Two atoms in a one-dimensional trap with a point barrier

Atoms A and B of masses 1 and 2 move on a continuous line, each in a harmonic trap with ħ = ω = 1, at whose centre sits a fixed point barrier C. Pairs repel by gδ(x − x′), with g(AB) = 0.5, g(AC) = 3 and g(BC) = 5. E is the lowest level of even parity.

Bounds are rounded outwards (lower ones down, upper ones up). Gaps come from the printed numbers.

In mass-scaled coordinates this is a plane oscillator, where a pair of reduced mass μ makes a δ line of strength γ = g√μ: 0.5√(2/3) = 0.40825 for AB, 3√1 = 3.0000 for AC and 5√2 = 7.0711 for BC. Each ordering fills a wedge of angle φ, with cos²φ = (2/3) × 1/1² = 2/3 (35.264°) for BAC, cos²φ = (2/3) × 2/2² = 1/3 (54.736°) for ABC and φ = 90° for ACB. Free levels are 1, 3, 3, 3, 5, 5, 5, 5, …, and hard cores on all three pairs give 1 + 180°/90.000° in ACB, so 1 ≤ E ≤ 3.

In the free state with (0, 0) quanta along and across AB, √π V = 0.40825 + 3.0000 + 7.0711 ≈ 10.479, so first order estimates 1 + 10.479/√π = 6.912, beyond even the hard-core value.

Weinstein weakens each line by letting it act on only n Hermite modes. With G their free resolvent, each negative eigenvalue of 1/γ + G(ε) is a level lifted above ε. Take ε = 2.28 and the mode exp(−x²/2), which leaves 1.78 for the motion across. On one line G = Γ(−0.64)/2Γ(−0.14) = 0.2452. Between lines √π G = Σⱼ C(2j, j) 4⁻ʲ cos²ʲφ/(2j + 1 − ε):
AB and AC: −1/1.28 + (1/3)/0.72 + (1/6)/2.72 + (5/54)/4.72 + (35/648)/6.72 + …, so the whole series gives G = −0.1250
AB and BC: −1/1.28 + (1/6)/0.72 + (1/24)/2.72 + (5/432)/4.72 + (35/10368)/6.72 + …, so G = −0.2998
AC and BC: −1/1.28, so G = −0.4408.
On AB, AC and BC, 1/γ + G = [[2.4495 + 0.2452, −0.1250, −0.2998], [−0.1250, 0.3333 + 0.2452, −0.4408], [−0.2998, −0.4408, 0.1414 + 0.2452]], with eigenvalues −0.0047, 0.929 and 2.74. Of one free level under 2.28, none can stay, so E ≥ 2.28. At 2.33, [[2.743, −0.088, −0.273], [−0.088, 0.627, −0.424], [−0.273, −0.424, 0.435]] lifts zero of one, too few.

Rayleigh–Ritz with polynomials in each wedge's polar coordinates gives upper bounds. Gaps are relative to the shift from 1, about 1.65.
n | trial functions | lower | upper | gap | time
1 | 7 | 2.28 | 2.79 | 31% | 0.13 s
2 | 19 | 2.610 | 2.651 | 2.5% | 0.15 s
4 | 61 | 2.6408 | 2.6470 | 0.38% | 0.19 s
8 | 127 | 2.6454 | 2.6470 | 0.097% | 0.29 s
16 | 271 | 2.64650 | 2.64691 | 0.025% | 0.64 s
32 | 433 | 2.64678 | 2.64691 | 0.0079% | 1.7 s
So 2.64678 ≤ E ≤ 2.64691. Eight modes give 2.537 without AB (whose trial ⟨V⟩ is 0.065), 1.985 without AC (whose trial ⟨V⟩ is 0.214) and 1.793 without BC (whose trial ⟨V⟩ is 0.129).

The same methods enclose the other low levels of this symmetry.
level | free | bounds (lower at n = 8) | all cores hard
second | 3 | [3.171179, 3.171267] | 1 + 180°/54.736° ≈ 4.289 in ABC
third | 3 | [4.44091, 4.44150] | 3 + 180°/90.000° ≈ 5.000 in ACB
fourth | 3 | [4.5597, 4.5639] | 1 + 360°/90.000° ≈ 5.000 in ACB
fifth | 5 | [5.045674, 5.045675] | 1 + 180°/35.264° ≈ 6.104 in BAC
sixth | 5 | [5.15373, 5.15393] | 3 + 180°/54.736° ≈ 6.289 in ABC

Scaling all couplings:
g(AB), g(AC), g(BC) | lower at n = 16 | upper
0.05, 0.3, 0.5 | 1.477461 | 1.477496
0.25, 1.5, 2.5 | 2.30424 | 2.30462
1, 6, 10 | 2.84854 | 2.84882
5, 30, 50 | 2.97315 | 2.97331